The mixture A₅B₂C₂ in a three-dimensional trap, with Gaussian forces

Five bosons A of mass 4, two bosons B of mass 1 and two bosons C of mass 3 move in ℝ³, each with p²/2m + ½mx² (ħ = ω = 1). A pair at distance r has V = 0.2 exp(−r²) for AA, V = 0.4 exp(−r²) for AB, V = 0.8 exp(−r²) for AC, V = 0.4 exp(−r²) for BB, V = −0.6 exp(−r²) for BC and V = 0.2 exp(−r²) for CC. E is the ground-state energy.

Bounds, including those on the pairs' levels, are rounded outwards (lower ones down, upper ones up). The gap and percentages come from the printed numbers.

The total mass is 20 + 2 + 6 = 28. Post's identity makes H − 3/2 a sum of pair terms ½wp² + ½kr² + V, with k = mm′/28 and w = (m + m′)²/(28mm′). Bazley's projection certifies their levels.
pair | number | k | w | √(wk) | first order | level ≥
AA | 10 | 4/7 | 1/7 | 0.2857 | 0.4286 + 0.1089 | 0.5335
AB | 10 | 1/7 | 25/112 | 0.1786 | 0.2679 + 0.1185 | 0.3649
AC | 10 | 3/7 | 7/48 | 0.2500 | 0.3750 + 0.4015 | 0.6980
BB | 1 | 1/28 | 1/7 | 0.07143 | 0.1071 + 0.0770 | 0.1554
BC | 4 | 3/28 | 4/21 | 0.14286 | 0.2143 − 0.1683 | −0.0156
CC | 1 | 9/28 | 1/7 | 0.21429 | 0.3214 + 0.0930 | 0.4088
So E ≥ 1.5 + 10 × 0.5335 + 10 × 0.3649 + 10 × 0.6980 + 0.1554 − 4 × 0.0156 + 0.4088 = 17.9658.

The internal kinetic energy of A₅, B₂ and C₂ can be reshared, since any normalized mix of pᵢ − P/N, pⱼ − P′/N′ and two species' relative momentum is conjugate to r, with P and P′ their total momenta. A share s from N bosons of total mass M gives like pairs w = 4s/M, and n unlike pairs √w = Σ√(s(N − 1)²/Mn) + √((M + M′)²/28MM′n). A gives 0.837 (was 5/7) to AA, 0.056 (was 1/14) to AB and 0.107 (was 3/14) to AC; B gives 0.38 (was 5/7) to AB, 0.04 (was 1/14) to BB and 0.58 (was 3/14) to BC; C gives 0.405 (was 5/7) to AC, 0.325 (was 1/14) to BC and 0.27 (was 3/14) to CC (0.91 s to optimize).
pair | w, rounded down | √(wk) | first order | level ≥
AA | 0.837 × 1/5 ≥ 0.16740 | 0.30928 | 0.4639 + 0.1045 | 0.5647
AB | [√(0.056 × 2/25) + √(0.38 × 1/20) + √(121/2800)]² ≥ 0.17028 | 0.1560 | 0.2340 + 0.1322 | 0.3398
AC | [√(0.107 × 2/25) + √(0.405 × 1/60) + √(169/8400)]² ≥ 0.10018 | 0.2072 | 0.3108 + 0.4428 | 0.6595
BB | 0.04 × 2 ≥ 0.080000 | 0.05345 | 0.0802 + 0.1014 | 0.1352
BC | [√(0.58 × 1/8) + √(0.325 × 1/24) + √(1/21)]² ≥ 0.36462 | 0.19765 | 0.2965 − 0.1251 | 0.1333
CC | 0.27 × 2/3 ≥ 0.18000 | 0.2405 | 0.3608 + 0.0865 | 0.4423
Now E ≥ 1.5 + 10 × 0.5647 + 10 × 0.3398 + 10 × 0.6595 + 0.1352 + 4 × 0.1333 + 0.4423 = 18.2507.

From above take exp(−½Σar²), with a = 0.52 for AA, 0.091 for AB, 0.21 for AC, 0.017 for BB, 0.19 for BC and 0.32 for CC. A pair has ⟨r²⟩ = (3/2)R and ⟨exp(−r²)⟩ = (1 + R)^(−3/2), where R is its resistance in a network of conductances a. Modes within A have stiffness 5 × 0.52 + 2 × 0.091 + 2 × 0.21 = 3.202, within B have stiffness 5 × 0.091 + 2 × 0.017 + 2 × 0.19 = 0.869 and within C have stiffness 5 × 0.21 + 2 × 0.19 + 2 × 0.32 = 2.07. Energies are rounded up.
pair | R | (3/4)a(1/m + 1/m′) | (3/4)kR | ⟨V⟩ | all such pairs
AA | 2/3.202 ≈ 0.6246 | 0.1950 | 0.2677 | 0.0966 | 5.5930
AB | (4/5)/3.202 + (1/2)/0.869 + 1/1.468 ≈ 1.506 | 0.0854 | 0.1614 | 0.1009 | 3.4770
AC | (4/5)/3.202 + (1/2)/2.07 + 1/2.5141 ≈ 0.8891 | 0.0919 | 0.2858 | 0.3082 | 6.8590
BB | 2/0.869 ≈ 2.301 | 0.0255 | 0.0617 | 0.0667 | 0.1539
BC | (1/2)/0.869 + (1/2)/2.07 + 1/1.395 ≈ 1.534 | 0.1900 | 0.1233 | −0.1487 | 0.6584
CC | 2/2.07 ≈ 0.9662 | 0.1600 | 0.2330 | 0.0726 | 0.4656
With the centre of mass, E ≤ 18.7069.

So 18.2507 ≤ E ≤ 18.7069. The gap 0.4562 is 7.9% of the trial state's Σ|⟨V⟩| = 5.79, and resharing closed 38% of Post's. Gaussians of the unrounded widths overshoot the reshared levels by totals of 0.0060 for AA, 0.0728 for AB, 0.1900 for AC, 0.0193 for BB, 0.0784 for BC and 0.0030 for CC, leaving 0.0867 for the trial state's extra kinetic energy and rounding. Repulsion wins, as E is above the free 13.5.

Changing only AB gives:
V for AB | A's share to AB | Post | reshared | upper
−0.4 exp(−r²) | 0.19 | 15.579 | 15.862 | 16.284
0.2 exp(−r²) | 0.072 | 17.531 | 17.790 | 18.177
0.8 exp(−r²) | 0.05 | 18.598 | 18.900 | 19.629